Ground-state energy of soft matter in 3 dimensions with the flat-topped repulsion exp(−(r/1.15)⁴)

Identical classical particles lie in 3 dimensions at mean density 1, with the pair energy v(r) = exp(−(r/1.15)⁴). They may coincide. Bound e₀, the infimum of the energy per particle e over all periodic configurations, with any cell and any number of particles in it.

Bounds are rounded outwards (lower ones down, upper ones up). Unless stated otherwise, gaps come from the printed bounds.

Poisson summation gives, for any smooth and rapidly falling radial h,
e = [ĥ(0) − h(0)]/2 + ½ Σ n (v − h)(r) + ½ Σ m ĥ(k),
where n is the mean number of partners at distance r, m ≥ 0 is the Bragg intensity at |k| > 0 (1 for each reciprocal vector of a lattice), and transforms use exp(−2πik·x). The first term is Cohn and Kumar's bound if h ≤ v and ĥ ≥ 0. Numerically v̂(0) = 5.855, and v̂ dips to −0.19 at k = 0.77, so h = v isn't allowed. The bcc crystal has its first Bragg shell at 1.122, and putting that at the dip would take (1.122/0.77)³ = 3.1 particles per site.

The best trial crystal from a wider scan, and four of its rivals, with each pair on a site costing v(0) = 1. Both v and e use the unrounded r, and e covers all shells, with the tail bounded.
crystal | per site | first three r (n) on other sites | v(r) | e, at most
fcc | 3 | 1.619 (36), 2.289 (18), 2.804 (72) | 0.0197, 1.51×10⁻⁷, <10⁻¹² | 1.3547
ideal hcp | 3 | 1.619 (36), 2.289 (18), 2.644 (6) | 0.0197, 1.51×10⁻⁷, <10⁻¹² | 1.3547
bcc | 3 | 1.574 (24), 1.817 (18), 2.57 (36) | 0.0300, 0.00196, 1.5×10⁻¹¹ | 1.3778
fcc | 4 | 1.782 (48), 2.52 (24), 3.086 (96) | 0.00314, 9.7×10⁻¹¹, <10⁻¹² | 1.576
ideal hcp | 4 | 1.782 (48), 2.52 (24), 2.91 (8) | 0.00314, 9.7×10⁻¹¹, <10⁻¹² | 1.576

A certificate of degree 3. With x = 0.5πr² and y = πk²/0.5, the transform takes x, x², x³ times e⁻ˣ to 1.5 − y, 3.75 − 5y + y², 13.125 − 26.25y + 10.5y² − y³ times 0.5^(−3/2) e⁻ʸ. So
h = (0.999 + 0.135x + 0.184x² − 0.05x³) e⁻ˣ has
ĥ = 0.5^(−3/2) (1.23525 + 0.2575y − 0.341y² + 0.05y³) e⁻ʸ.
Interval arithmetic proves h ≤ v and ĥ ≥ 0. It's nearly tight at r = 0 (v = 1.000, h = 0.9990), r = 1.65 (v = 0.01444, h = 0.01432) and k = 0.81 (ĥ = 0.00021). With ĥ(0) = 3.4938 it gives e₀ ≥ 1.24.

Higher degrees, verified in the same way, with the best of five widths. Gaps are relative to the upper bound. The shells (uncertified) are the first with a weight over 0.001 in the relaxed optimum, the cheapest n, m ≥ 0 that obey Poisson's formula to that degree. No configuration need have them.
degree | x/πr² | r (n) | k (m) | lower bound | gap | seconds (for that width)
3 | 0.5 | 0 (1.89), 1.649 (42.3) | 0.813 (14.6) | 1.252 | 7.6% | 0.03
7 | 0.5 | 0 (1.93), 1.637 (39.7), 2.746 (98.7) | 0.799 (13.5), 1.34 (33.6) | 1.2932 | 4.5% | 0.06
15 | 0.5 | 0 (1.94), 1.635 (39.4), 2.682 (74.1) | 0.797 (13.4), 1.308 (25.2) | 1.2979 | 4.2% | 0.09
27 | 0.5 | 0 (1.94), 1.635 (39.3), 2.679 (73) | 0.797 (13.4), 1.307 (24.9) | 1.2980 | 4.2% | 0.2
41 | 1 | 0 (1.94), 1.635 (39.4), 2.679 (73) | 0.798 (13.4), 1.306 (24.9) | 1.2980 | 4.2% | 0.3
So 1.2980 ≤ e₀ ≤ 1.3547.

The gap, from unrounded values, shell by shell in the best trial state:
shell | n or m | share of gap
r = 0 | 2 | under 0.1%
r = 1.619 | 36 | 2.7%
r = 2.289 | 18 | 32.1%
k = 0.757 | 8 | 27.7%
k = 0.874 | 6 | 29.9%
k = 1.235 | 12 | 3.7%
Farther shells supply 3.9%.

The last h also proves e₀ ≥ 1.798ρ − 0.5 at every density ρ. If no two particles are closer than r₀, h ≤ v is only needed beyond it, and degree 41 gives e ≥ 1.3101 for r₀ = 0.1, e ≥ 1.3482 for r₀ = 0.2 and e ≥ 1.4257 for r₀ = 0.3. So no configuration that keeps all particles 0.3 apart can reach e₀.